Sturmian bounds for BeH₇¹⁰⁺ as a piece of the triangular lattice

Nuclei 1–8, of charges 1, 1, 1, 4, 1, 1, 1, 1, are fixed in the xy plane at (0,0), (0,2), (0,4), (1,1), (1,3), (2,0), (2,2) and (2,4), with x in units of 0.25 and y in units of 0.25√3. An electron in ℝ³, at distances r₁, …, r₈ from them, has H = −½Δ − 1/r₁ − 1/r₂ − 1/r₃ − 4/r₄ − 1/r₅ − 1/r₆ − 1/r₇ − 1/r₈ in atomic units. We enclose its ground energy E.

Bounds are rounded outwards (lower ones down, upper ones up), and the ratios Mv/v up for E's lower bound and down for its upper one. Gaps and percentages of −E come from the printed bounds.

The point group C₂v makes the sites within {1,6}, {2,7} and {3,8} equivalent. The table gives the distances Rᵢⱼ, the potential of the other charges Zⱼ, and ⟨H⟩ (rounded up) in each nucleus's own 1s orbital. Distances, overlaps and matrices are shown rounded, but used unrounded.
site | to 1 | to 2 | to 3 | to 4 | to 5 | to 6 | to 7 | to 8 | Σ Zⱼ/Rᵢⱼ | 1s energy
1 | 0 | 0.866 | 1.73 | 0.5 | 1.32 | 0.5 | 1 | 1.80 | 14.0 | −8.15
2 | 0.866 | 0 | 0.866 | 0.5 | 0.5 | 1 | 0.5 | 1 | 16.3 | −8.88
3 | 1.73 | 0.866 | 0 | 1.32 | 0.5 | 1.80 | 1 | 0.5 | 10.3 | −7.36
4 | 0.5 | 0.5 | 1.32 | 0 | 0.866 | 0.5 | 0.5 | 1.32 | 10.7 | −18.2
5 | 1.32 | 0.5 | 0.5 | 0.866 | 0 | 1.32 | 0.5 | 0.5 | 14.1 | −8.44
Site 4 gives E ≤ −18.2, and merging all 11 units of charge gives E ≥ −60.5.

In the inner product of −½Δ + k²/2, k/rᵢ = Σₙ Pᵢₙ/n, where Pᵢₙ projects on the n² Sturmians of shell n about site i (hydrogen orbitals, all with exponent k). So H ≥ −k²/2 exactly when K = Σ ZᵢPᵢₙ/n is at most k (Birman–Schwinger). Past shell N, replacing 1/n by 1/(N+1) raises K and gives a lower bound on E, while replacing it by 0 gives an upper bound. As Σₙ Pᵢₙ = 1, either leaves a finite matrix.

For N = 1, K ≤ 5.5 + ½Σ ZᵢPᵢ₁, and that sum's nonzero eigenvalues are those of Mᵢⱼ = S(Rᵢⱼ)Zⱼ, with the overlap S(R) = (1+kR)e^(−kR). For a positive v, the top one lies between the least and greatest (Mv)ᵢ/vᵢ (Collatz–Wielandt). At k = 7.6, S(0.5) = 0.107, S(0.866) = 0.011, S(1) = 0.0043 and the rest are under 0.0005. Here are M, with its columns summed over equivalent sites, and a v:
M | 1,6 | 2,7 | 3,8 | 4 | 5 | v | Mv/v
1 | 1.107 | 0.015 | <0.001 | 0.430 | <0.001 | 1 | 2.412
2 | 0.015 | 1.107 | 0.015 | 0.430 | 0.107 | 1 | 2.533
3 | <0.001 | 0.015 | 1.107 | 0.002 | 0.107 | 1 | 1.236
4 | 0.215 | 0.215 | 0.001 | 4 | 0.011 | 3 | 4.147
5 | 0.001 | 0.215 | 0.215 | 0.042 | 1 | 1 | 1.557
So K ≤ 5.5 + 4.147/2 ≤ 7.6, and E ≥ −28.88.
For the upper bound, K ≥ Σ ZᵢPᵢ₁. At k = 4.5, S(0.5) = 0.343, S(0.866) = 0.099, S(1) = 0.061, S(1.32) = 0.018, S(1.73) = 0.0036 and S(1.80) = 0.0027. Here are M, with its columns summed over equivalent sites, and a v:
M | 1,6 | 2,7 | 3,8 | 4 | 5 | v | Mv/v
1 | 1.343 | 0.161 | 0.006 | 1.370 | 0.018 | 3 | 4.706
2 | 0.161 | 1.343 | 0.161 | 1.370 | 0.343 | 3 | 4.814
3 | 0.006 | 0.161 | 1.343 | 0.072 | 0.343 | 0 | –
4 | 0.685 | 0.685 | 0.036 | 4 | 0.099 | 7 | 4.601
5 | 0.036 | 0.685 | 0.685 | 0.398 | 1 | 1 | 5.947
So K reaches 4.601 ≥ 4.5, and E ≤ −10.125.

More shells, with k tuned, give these bounds in interval arithmetic. Only functions invariant under C₂v are needed, as the ground state is positive.
N | functions | tail 11/(N+1) | lower | upper | gap/(−E) | time
1 | 5 | 11/2 | −28.4 | −10.5 | 97% | 20 ms
2 | 18 | 11/3 | −21.7 | −13.9 | 42% | 10 ms
3 | 44 | 11/4 | −19.9 | −16.1 | 21% | 20 ms
4 | 86 | 11/5 | −19.2 | −17.0 | 12% | 20 ms
6 | 236 | 11/7 | −18.68 | −18.04 | 3.5% | 60 ms
8 | 500 | 11/9 | −18.57 | −18.28 | 1.6% | 0.2 s
12 | 1498 | 11/13 | −18.500 | −18.410 | 0.49% | 3.2 s
13 | 1869 | 11/14 | −18.494 | −18.421 | 0.40% | 7.3 s
From N = 8 to 13 the gap falls like N^−2.8. The upper bound passes site 4's −18.2 by N = 8. An uncertified Ritz calculation in 398 Gaussians gives −18.467.

A cut only misprices the weight beyond it. Here, uncertified, are the N = 13 trial state's weights ⟨Pᵢₙ⟩ in percent, the Gaussians' ⟨1/rᵢ⟩ = −∂E/∂Zᵢ, and the same derivative of the N = 2 lower bound.
site | n=1 | 2 | 3 | 4 | 5 | 6 | 7 | n>7 | ⟨1/rᵢ⟩ | at N=2
1 | 8.4 | 33.3 | 36.9 | 11.7 | 3.8 | 1.7 | 1.0 | 3.2 | 1.87 | 2.34
2 | 13.2 | 38.0 | 31.6 | 8.0 | 3.5 | 1.6 | 0.9 | 3.2 | 2.07 | 2.37
3 | 0.1 | 0.7 | 4.4 | 14.4 | 24.8 | 20.8 | 10.3 | 24.5 | 0.789 | 1.92
4 | 85.1 | 13.4 | 1.3 | 0.1 | 0.1 | <0.1 | <0.1 | <0.1 | 4.18 | 5.66
5 | 1.7 | 9.8 | 26.1 | 29.4 | 13.9 | 6.3 | 3.6 | 9.2 | 1.24 | 1.96
So ⟨−½Δ⟩ ≈ −18.47 + 2×1.87 + 2×2.07 + 2×0.789 + 4×4.18 + 1.24 ≈ 8.9. Cutting only some sites from 8 shells to 2 drops the lower bound from −18.57 to −20.12 for {3,8} (8.4% of −E), −18.98 for {5} (2.2%), −18.87 for {1,6} (1.6%), −18.84 for {2,7} (1.5%) and −18.57 for {4} (the same to these digits).

Changing the charge of {5}, at N = 8:
charge | E
0.25 | [−17.64, −17.38]
0.5 | [−17.95, −17.68]
0.75 | [−18.26, −17.98]
1 | [−18.57, −18.28]
1.25 | [−18.88, −18.59]
1.5 | [−19.20, −18.91]
E is concave in it, with slope −⟨1/r₅⟩. So the chords from 1 to 0.25 and 1.5 prove 0.85 ≤ ⟨1/r₅⟩ ≤ 1.84.